Is there a complete gap above band 4 of a body-centred cubic lattice with space group Ia3̄?

An atom in the infinite continuum has H = −∇² + V with

V = 1.5 (cos 2x + cos 2y + cos 2z) + 1.5 (sin 2x cos y sin z + cyclic).

Lengths are in units of a/2π and energies of (2πħ/a)²/2m, for a cube of side a. Reciprocal vectors G = (h, j, l) have integer entries with h + j + l even, and |G|² = h² + j² + l². Bound Δ = min E₅(k) − max E₄(k), over the whole Brillouin zone of the primitive cell. “+ cyclic” adds the two images, under x → y → z → x, of all the terms before it in its sum.

Bounds are rounded outwards (lower ones down, upper ones up), and squared distances are rounded up. Percentages and bounds on Δ come from the printed numbers, unless marked “before rounding” or “by slope”.

Term by term V ≥ −(1.5×3 + 1.5×3) = −9, and subdividing the cell proves V ≥ v = −4.51. Treated as separate oscillators (uncertified), the wells give Δ ≈ 2.5.

well at (in units of π) | per primitive cell | V | curvatures κ | quanta √(2κ) | lowest level
(1/2, 1/2, 1/2) | 4 | −4.50 | 3.00, 3.00, 12.0 | 2.45, 2.45, 4.90 | 0.40

Symmetry and time reversal leave 1/24 of the zone, a polyhedron with corners Γ = (0, 0, 0), N = (1/2, 1/2, 0), N′ = (1/2, 0, 1/2), P = (1/2, 1/2, 1/2) and H = (1, 0, 0), where |k|² ≤ 1. Plane waves up to a cutoff give upper bounds. On the rest H(k) ≥ d(G) = (|G| − |k|max)² − 4.51. If every d exceeds 1.9, subtracting Σ V|G⟩⟨G|V/(d − 1.9) over them (Schur) gives a lower matrix, whose levels below 1.9 are lower bounds at every k. Where a coarse search puts the edges, the two matrices give:

G² up to | waves | least d | E₄ at H | E₅ at H
4 | 19 | (√6 − 1.00)² − 4.51 ≈ −2.4 | ≤ 1.306, no lower bound | ≤ 1.407, no lower bound
10 | 79 | (√12 − 1.00)² − 4.51 ≈ 1.6 | ≤ 0.610, no lower bound | ≤ 0.952, no lower bound
16 | 141 | (√18 − 1.00)² − 4.51 ≈ 6.0 | [0.438, 0.533] | [0.880, 0.924]
26 | 321 | (√30 − 1.00)² − 4.51 ≈ 15.5 | [0.49153, 0.49250] | [0.91132, 0.91186]
34 | 429 | (√36 − 1.00)² − 4.51 ≈ 20.5 | [0.49182, 0.49213] | [0.911484, 0.911580]

With 429 waves, the symmetry points and corners show that Δ ≤ 0.912 − 0.491 = 0.421:

k | levels for V = 0 | lower bands, roughly | E₄ | E₅
Γ | 0, 2 (×12) | −0.90, 0.02, 0.02 | [0.016, 0.017] | [1.158, 1.159]
N | 1/2 (×2), 3/2 (×4) | −0.54, −0.54, −0.08 | [−0.081, −0.080] | [1.245, 1.246]
P | 3/4 (×4), 11/4 (×12) | −0.36, −0.36, −0.36 | [−0.356, −0.355] | [1.830, 1.832]
H | 1 (×6) | −0.44, −0.44, −0.44 | [0.491, 0.493] | [0.911, 0.912]

In between, use that H(k) − |k|² is affine in k. Cut the domain into eight cells and freeze the four lowest states of each centre. Their top Ritz value is at least E₄ and convex in k, so the corners prove E₄ ≤ 0.675:

corners (worst 6 cells) | top Ritz value there
(1/2, 0, 0), (3/4, 0, 1/4), (3/4, 1/4, 1/4), H | 0.322, 0.324, 0.296, 0.675
(1/2, 0, 0), (3/4, 1/4, 0), (3/4, 1/4, 1/4), H | 0.322, 0.324, 0.296, 0.675
(1/2, 0, 0), N, P, (3/4, 1/4, 1/4) | 0.465, 0.044, −0.177, 0.224
(1/2, 0, 0), N′, P, (3/4, 1/4, 1/4) | 0.465, 0.043, −0.178, 0.224
Γ, N, P, (1/2, 0, 0) | 0.378, 0.041, −0.046, 0.378
Γ, N′, P, (1/2, 0, 0) | 0.377, 0.040, −0.047, 0.378

For E₅, cut the domain afresh, and in each cell add to the lower matrix a large multiple of the projector on the centre's four lowest states. That has rank four, so the least eigenvalue μ is still at most E₅. For any point c, μ − |k − c|² is concave in k, so its least value at the corners bounds the whole cell. With rounded entries this gives E₅ ≥ 0.782:

corners (worst 6 cells) | μ there | c | squared distance to c | least difference
(1/2, 0, 0), (3/4, 1/4, 0), (3/4, 1/4, 1/4), H | 0.994, 1.007, 1.124, 0.787 | (0.96, 0, 0) | 0.212, 0.107, 0.170, 0.002 | 0.782
(1/2, 0, 0), (3/4, 0, 1/4), (3/4, 1/4, 1/4), H | 1.008, 1.004, 1.128, 0.789 | (0.97, 0, 0) | 0.221, 0.111, 0.174, 0.001 | 0.787
Γ, N, P, (1/2, 0, 0) | 0.941, 1.189, 1.615, 0.912 | (0.28, 0, 0) | 0.079, 0.299, 0.549, 0.049 | 0.862
(1/2, 0, 0), N, P, (3/4, 1/4, 1/4) | 0.868, 1.157, 1.731, 1.173 | (1/2, 0, 0) | 0, 0.250, 0.500, 0.188 | 0.868
Γ, N′, P, (1/2, 0, 0) | 0.938, 1.196, 1.615, 0.969 | (0.22, 0, 0.02) | 0.049, 0.309, 0.559, 0.079 | 0.887
(1/2, 0, 0), N, (3/4, 1/4, 1/4), (3/4, 1/4, 0) | 0.920, 1.221, 1.127, 1.007 | (0.54, 0.04, 0) | 0.004, 0.214, 0.151, 0.089 | 0.916

Conversely, E₄ ≥ 0.49182 at H and E₅ ≤ 0.91158 there too, so Δ ≤ 0.41976. The slack is the distance to that, as a share of its size. Now bisect the worst cell repeatedly, each half keeping its parent's bound if that is better. Here the corner values and distances aren't rounded. For comparison, the last column uses only that √(E + 4.51) has slope at most 1 in k, with at least as many cells.

cells | max E₄ ≤ | min E₅ ≥ | Δ ≥ | slack | time | Δ ≥, by slope
2 + 2 | 0.957 | 0.491 | −0.466 | 211% | 0.3 s | −4.093
8 + 8 | 0.675 | 0.785 | 0.110 | 74% | 1.7 s | −2.602
40 + 40 | 0.4923 | 0.9098 | 0.4175 | 0.54% | 9.1 s | −1.122
40 + 200 | 0.49230 | 0.91148 | 0.41918 | 0.14% | 33 s | −0.285

So 0.41918 ≤ Δ ≤ 0.41976, and the gap is complete. Before rounding, the cutoff's uncertainty in the two levels behind the upper bound makes up 70% of this interval. Discarding the cells whose bounds rule them out puts the maximum within 0.032 of H and the minimum within 0.032 of H, up to symmetry. The oscillator estimate is about 6.0 times the gap.

The same proof at other depths gives:

V scaled by | max E₄ | min E₅ | Δ
0.25 | [1.611, 1.625] | [1.134, 1.135] | [−0.491, −0.476]
0.5 | [1.326, 1.334] | [1.161, 1.163] | [−0.173, −0.163]
0.75 | [1.084, 1.086] | [1.084, 1.085] | [−0.002, 0.001]
1 | [0.49182, 0.49230] | [0.91148, 0.91158] | [0.41918, 0.41976]

The gap opens between 0.5 and 1 times this depth.